Young-diagram inequalities for the SU(3) diamond chain

For each n ∈ ℤ, the sites aₙ, bₙ and cₙ have three states (colours), P swaps two sites, and

H = Σₙ [4 [P(aₙ, bₙ) + P(aₙ, cₙ) + P(bₙ, aₙ₊₁) + P(cₙ, aₙ₊₁)] + P(bₙ, cₙ)].

Bound the ground-state energy per cell, e, in exact rationals.

Bounds and percentage ranges are rounded outwards (lower ends down, upper ends up), but values after ≈ are rounded to the nearest. The gap and percentages come from the printed bounds.

Averaged over n, let x = ⟨P(aₙ, bₙ) + P(aₙ, cₙ) + P(bₙ, aₙ₊₁) + P(cₙ, aₙ₊₁)⟩/4 and y = ⟨P(bₙ, cₙ)⟩, so that e = 16x + y. A block here is two groups of sites, with one coupling inside each and one between them. The sum P(A) of all swaps in a group equals Σ(column − row) over the boxes of its Young diagram, which has at most three rows and is written by row lengths. The swaps across are P(A; B) = P(A ∪ B) − P(A) − P(B), and α⊗β → γ gives the diagrams of A, B and A ∪ B. A block's lowest level, averaged over its images under the lattice's symmetries, is a linear inequality on the means, and a linear program combines these.

Single bonds give x ≥ −1 and y ≥ −1, so e ≥ −16 − 1 = −17. Such blocks of three gain nothing in x and y alone.

Blocks of four sites:
- P(a₁, a₂; b₁, c₁) is least for [11]⊗[2] → [211], at −2 + 1 − 1 = −2, tied with [2]⊗[11] → [211] and [2]⊗[2] → [22], so x ≥ −1/2 (the last optimum had −1).
Then e = 16x + y ≥ −8 − 1 = −9. An optimal point is x = −1/2, y = −1. Such blocks of five or six gain nothing in x and y alone.

All two-group blocks of up to six among seven consecutive sites (ordered a₁, b₁, c₁, a₂, …), with 9 unknowns, stay at −9.

From above, take products of antisymmetrized blocks. A swap is −1 inside one, and between blocks its mean is the chance of equal colours. Periods of 1, 2, 3 and 4 cells were searched.
- Single sites, repeated every cell: give colour 1 to a₁, colour 2 to b₁ and colour 3 to c₁. Then x = 0 and y = 0, so e ≤ 0.
- Pairs, repeated every cell: antisymmetrize a₁b₁ in colours {1, 2}; give colour 3 to c₁. Then x = (−1 + 2×0 + 1/2)/4 = −1/8 and y = 0, so e ≤ −2.
- Up to three sites, repeated every cell: antisymmetrize a₁b₁c₁ in a singlet. Then x = (−2×1 + 2×1/3)/4 = −1/3 and y = −1, so e ≤ −19/3 ≈ −6.3333.

Numerically, weighted clusters of 9 sites certify e ≥ −8.034 (2 s for the best cluster tried), and a matrix-product state of bond dimension 32 certifies e ≤ −7.372 (3 s). The gap between the rational bounds −9 and −19/3 is 2.667, about 20% of the best upper bound's depth below the infinite-temperature energy of 17/3. By the numerical bounds, the rational lower bound's own error is 36 to 62% of that gap.

The matrix-product state has x = −0.3983 and y = −0.9999 (uncertified). Its excess over −9, which includes its own error, is the sum of each inequality's slack times its multiplier:

inequality | slack | multiplier | product
x ≥ −1/2 | 0.1017 | 16 | 1.6272
y ≥ −1 | 0.0001 | 1 | 0.0001

These products, from the rounded means, add up to 1.6273.